Mean inverse distances in the exact ground state of masses 1, 1 and ∞ and charges −3/2, −1 and 10

In the 3D continuum (ħ = 1), three particles with masses 1, 1 and ∞ and charges −3/2, −1 and 10 have
H = p₁²/2 + p₂²/2 + 3/(2r₁₂) − 15/r₁₃ − 10/r₂₃.
E is the bottom of the spectrum, with particle 3 fixed, with no exchange symmetry imposed. Bound ⟨1/r₁₂⟩ and ⟨1/r₂₃⟩ in the ground state.

Final and intermediate bounds are rounded outwards (lower ones down, upper ones up), with their coefficients rounded in the safe direction and ⟨r₁₂⟩ up. Percentages come from the printed numbers.

1. A trial state. Any state's mean energy bounds E from above. Put r₁₂ = x + y, r₁₃ = x + z, r₂₃ = y + z, with volume r₁₂r₁₃r₂₃ dx dy dz. For the weight exp(−αx − βy − γz), let Π = αβγ. In units of 1/Π³, the overlap (the integral of 1) is 2(α + β + γ)(αβ + αγ + βγ) − 4Π, and the integral of 1/r₁₂ is 2α²β² + (α + β + γ)Π. By parts, ψ = e^(−F) has ⟨p²⟩ = ⟨∇²F⟩/2. Take ψ = exp(−4r₁₃ − 5r₂₃/2).
ψ² has (α, β, γ) = (8, 5, 13), Π = 520 and overlap 2·26·209 − 4·520 = 8788. 1/r₁₂ gives 2·40² + 13520 = 16720, 1/r₁₃ gives 2·104² + 13520 = 35152 and 1/r₂₃ gives 2·65² + 13520 = 21970.
Then p₁² gives 4·35152 = 140608 and p₂² gives (5/2)·21970 = 54925. The kinetic energy is (1/2)·140608 + (1/2)·54925 = 195533/2 and the net attraction is −(3/2)·16720 + 15·35152 + 10·21970 = 721900.
Multiplying the exponents by λ gives ⟨H⟩ ≤ 11.125λ² − 82.1461λ. At λ ≈ 3.692, E ≤ −82.1461²/(4·11.125) ≤ −151.64. That's below the threshold −225/2, so a ground state exists.

2. Bazley's bound. Without 3/(2r₁₂) the ground state is exp(−15r₁₃ − 10r₂₃), at −225/2 − 50 = −325/2, and the next level is 75/2 higher. The bare ground state has ⟨r₁₂⟩ = 3/30 + 3/20 − (3·15² + 7·15·10 + 3·10²)/(2·25³) = 0.1852, so by Cauchy–Schwarz 3/(2r₁₂) is at least (3/2)/0.1852 times its projector. That lifts this one state and leaves the next level where it is.
E ≥ −325/2 + min((3/2)/0.1852, 75/2) ≥ −154.41.

3. Varying the repulsion. The ground state is a trial state for H + s/r₁₂, so a lower bound L on that gives s⟨1/r₁₂⟩ ≥ L + 151.64.
s = −1.5: L = −325/2 = −162.5, so ⟨1/r₁₂⟩ ≤ 7.24.
s = −0.75: L = −325/2 + min((3/4)/0.1852, 75/2) ≥ −158.46, so ⟨1/r₁₂⟩ ≤ 9.10.
s = 2.7: L = −325/2 + min(4.2/0.1852, 75/2) ≥ −139.83, so ⟨1/r₁₂⟩ ≥ 4.37.
s = 5.4: L = −325/2 + min(6.9/0.1852, 75/2) ≥ −125.25, so ⟨1/r₁₂⟩ ≥ 4.88.
s = 8.5: L = −325/2 + min(10/0.1852, 75/2) = −125, so ⟨1/r₁₂⟩ ≥ 3.13.

4. Varying particle 2's attraction. The same works for H + s/r₂₃. For 1s exponents a and b, ⟨r₁₂⟩ = 3/(2a) + 3/(2b) − (3a² + 7ab + 3b²)/(2(a + b)³).
s = −5: the exponent becomes 15 and ⟨r₁₂⟩ ≤ 0.1459; L = −225/2 − 15²/2 + min((3/2)/0.1459, 84.375) ≥ −214.72, so ⟨1/r₂₃⟩ ≤ 12.7.
s = −2: the exponent becomes 12 and ⟨r₁₂⟩ ≤ 0.1649; L = −225/2 − 12²/2 + min((3/2)/0.1649, 54) ≥ −175.41, so ⟨1/r₂₃⟩ ≤ 11.9.
s = 2: the exponent becomes 8 and ⟨r₁₂⟩ ≤ 0.2174; L = −225/2 − 8²/2 + min((3/2)/0.2174, 24) ≥ −137.61, so ⟨1/r₂₃⟩ ≥ 7.01.
s = 5: the exponent becomes 5 and ⟨r₁₂⟩ ≤ 0.3204; L = −225/2 − 5²/2 + min((3/2)/0.3204, 9.375) ≥ −120.32, so ⟨1/r₂₃⟩ ≥ 6.26.

5. The virial theorem. The kinetic energy is T = −E ≥ 151.64, and dilating the bare bound −325/2 limits the attraction to 2√((325/2)T). The repulsion is the attraction less 2T, and that limit falls for T > 325/8, so ⟨1/r₁₂⟩ ≤ 2(√((325/2)·151.64) − 151.64)/(3/2) ≤ 7.12.

Result: 4.88 ≤ ⟨1/r₁₂⟩ ≤ 7.12 and 7.01 ≤ ⟨1/r₂₃⟩ ≤ 11.9. The trial state has 7.02 and 9.23, and the widths are 31.9% and 53.0% of those, against 1.8% for the energy. A large basis gives 6.88 and 9.26 (uncertified).

Second case. Three particles with masses 1, 1 and ∞ and charges −2, −1 and 10 have
H = p₁²/2 + p₂²/2 + 2/r₁₂ − 20/r₁₃ − 10/r₂₃.

1. A trial state. Take ψ = exp(−7r₁₃/2 − 3r₂₃/2).
ψ² has (α, β, γ) = (7, 3, 10), Π = 210 and overlap 2·20·121 − 4·210 = 4000. 1/r₁₂ gives 2·21² + 4200 = 5082, 1/r₁₃ gives 2·70² + 4200 = 14000 and 1/r₂₃ gives 2·30² + 4200 = 6000.
Then p₁² gives (7/2)·14000 = 49000 and p₂² gives (3/2)·6000 = 9000. The kinetic energy is (1/2)·49000 + (1/2)·9000 = 29000 and the net attraction is −2·5082 + 20·14000 + 10·6000 = 329836.
Multiplying the exponents by λ gives ⟨H⟩ ≤ 7.25λ² − 82.459λ. At λ ≈ 5.687, E ≤ −82.459²/(4·7.25) ≤ −234.46. That's below the threshold −200, so a ground state exists.

2. Bazley's bound. Without 2/r₁₂ the ground state is exp(−20r₁₃ − 10r₂₃), at −200 − 50 = −250, and the next level is 75/2 higher. The bare ground state has ⟨r₁₂⟩ = 3/40 + 3/20 − (3·20² + 7·20·10 + 3·10²)/(2·30³) = 37/216, so by Cauchy–Schwarz 2/r₁₂ is at least 2/(37/216) times its projector.
E ≥ −250 + min(2/(37/216), 75/2) = −8818/37 ≥ −238.33.

3. Varying the repulsion. The ground state is a trial state for H + s/r₁₂, so a lower bound L on that gives s⟨1/r₁₂⟩ ≥ L + 234.46.
s = −2: L = −250, so ⟨1/r₁₂⟩ ≤ 7.77.
s = −1: L = −250 + min(1/0.1713, 75/2) ≥ −244.17, so ⟨1/r₁₂⟩ ≤ 9.71.
s = 2.2: L = −250 + min(4.2/0.1713, 75/2) ≥ −225.49, so ⟨1/r₁₂⟩ ≥ 4.07.
s = 4.4: L = −250 + min(6.4/0.1713, 75/2) ≥ −212.64, so ⟨1/r₁₂⟩ ≥ 4.95.
s = 7.6: L = −250 + min(9.6/0.1713, 75/2) = −212.5, so ⟨1/r₁₂⟩ ≥ 2.88.

4. Varying particle 2's attraction. The same works for H + s/r₂₃.
s = −6: the exponent becomes 16 and ⟨r₁₂⟩ ≤ 0.1237; L = −200 − 16²/2 + min(2/0.1237, 96) ≥ −311.84, so ⟨1/r₂₃⟩ ≤ 12.9.
s = −3: the exponent becomes 13 and ⟨r₁₂⟩ ≤ 0.1414; L = −200 − 13²/2 + min(2/0.1414, 63.375) ≥ −270.36, so ⟨1/r₂₃⟩ ≤ 12.0.
s = 3: the exponent becomes 7 and ⟨r₁₂⟩ ≤ 0.2302; L = −200 − 7²/2 + min(2/0.2302, 18.375) ≥ −215.82, so ⟨1/r₂₃⟩ ≥ 6.21.
s = 6: the exponent becomes 4 and ⟨r₁₂⟩ ≤ 0.3847; L = −200 − 4²/2 + min(2/0.3847, 6) ≥ −202.81, so ⟨1/r₂₃⟩ ≥ 5.27.

5. The virial theorem. The kinetic energy is T = −E ≥ 234.46, and dilating the bare bound −250 limits the attraction to 2√(250T). The repulsion is the attraction less 2T, and that limit falls for T > 125/2, so ⟨1/r₁₂⟩ ≤ 2(√(250·234.46) − 234.46)/2 ≤ 7.65.

Result: 4.95 ≤ ⟨1/r₁₂⟩ ≤ 7.65 and 6.21 ≤ ⟨1/r₂₃⟩ ≤ 12.0. The trial state has 7.23 and 8.53, and the widths are 37.3% and 67.9% of those, against 1.7% for the energy. A large basis gives 7.20 and 8.74 (uncertified).